The octupole polarizability of a Coulomb well with a repulsive 1/r² core, in three dimensions

One particle moves in the 3D continuum with H = −½∇² + V and V = 6/r² − 4/r. The positive function ψ = r³ exp(−r) solves Hψ = Eψ with E = −1/2, and so is the ground state. For W = r³ P₃(cos θ), bound α = 2⟨Wψ|(H − E)⁻¹|Wψ⟩/⟨ψ|ψ⟩ from both sides, using only averages in ψ. Bounds are rounded outwards. Widths are taken from the printed bounds; other table entries, intermediate steps and diagnostics use unrounded values.

As an exception, percentages come from the printed numbers.

The density ψ² has ⟨r⁴⟩ = 1485/2, ⟨r⁵⟩ = 19305/4, ⟨r⁶⟩ = 135135/4, ⟨r⁷⟩ = 2027025/8 and ⟨r⁸⟩ = 2027025. With u = rψ′/ψ, ⟨u²r⁴⟩ = 46035/4, ⟨u²r⁵⟩ = 752895/8 and ⟨u²r⁶⟩ = 810810, and by parts ⟨2urᵏ⟩ = −(k + 3)⟨rᵏ⟩. The angular factor Y = P₃(cos θ) has mean square 1/7, and −r²∇²Y = 12Y.

For a trial response Fψ, the energy above E is ½⟨|∇F|²⟩, so Hylleraas's principle reads α ≥ ⟨4FW − |∇F|²⟩. With F = f(r)Y this is (1/7)⟨4fr³ − f′² − 12f²/r²⟩. The best multiple of r³ gives Kirkwood's α ≥ (1/7)×(135135/2)²/(31185/2) = 83655/2 ≈ 41820. Adding r⁴ gives the matrix [31185/2, 115830; 115830, 945945] and source v = (135135/2, 2027025/4), so f = 364r³/93 + 7r⁴/124 and α ≥ (1/7)×(145360215/496) = 20765745/496 ≈ 41866.

From above, take any flow J that carries the induced charge, −∇·(ψ²J) = 2ψ²W. Then ⟨4FW − |∇F|²⟩ = ⟨|J|² − |J − ∇F|²⟩, so α ≤ ⟨|J|²⟩ (Thomson's principle), with no need for a gap. For J = aY r̂ + br∇Y, any a(r) fixes 12b = 2r⁴ + ra′ + (2 + 2u)a, and α ≤ (1/7)⟨a² + 12b²⟩. A purely angular flow gives α ≤ (1/21)⟨r⁸⟩ = 96525. For a = cr², the bound is (1/84)[8108100 − 2×(675675/2)c + Bc²], with B = 4×(46035/4) − 28×(1485/2) = 25245. At c = 455/34 it is α ≤ 11615175/272 ≈ 42710. Two terms have B = [25245, 366795/2; 366795/2, 5810805/4] and the source 5v, so a = 455r²/53 + 35r³/53 and α ≤ 35682075/848 ≈ 42078.

With n terms on each side (powers 3, 4, 2, 5, … in f, and one lower in a):
n | ms | α ≥ | α ≤ | width/α
1 | 0.5 | 41820 | 42710 | 2.1%
2 | 1 | 41860 | 42080 | 0.52%
3 | 2 | 42028.3 | 42030.0 | 0.0040%
4 | 6 | 42029.30 | 42029.77 | 0.0011%
6 | 7 | 42029.644 | 42029.705 | 0.00015%
8 | 16 | 42029.685 | 42029.698 | 3.1×10⁻⁵%
12 | 36 | 42029.69483 | 42029.69566 | 2.0×10⁻⁶%

Before rounding, the width is exactly ⟨|J − ∇F|²⟩. The flow accounts for 76% of it at n = 1 and 23% at n = 2. Kirkwood's value, 83655/2, is 0.48% too low. Read backwards with the last row, Unsöld's α ≤ 2⟨W²⟩/Δ limits the gap Δ from E to this channel's spectrum to at most 0.2297. The continuum is 1/2 above E, so the channel holds a bound state.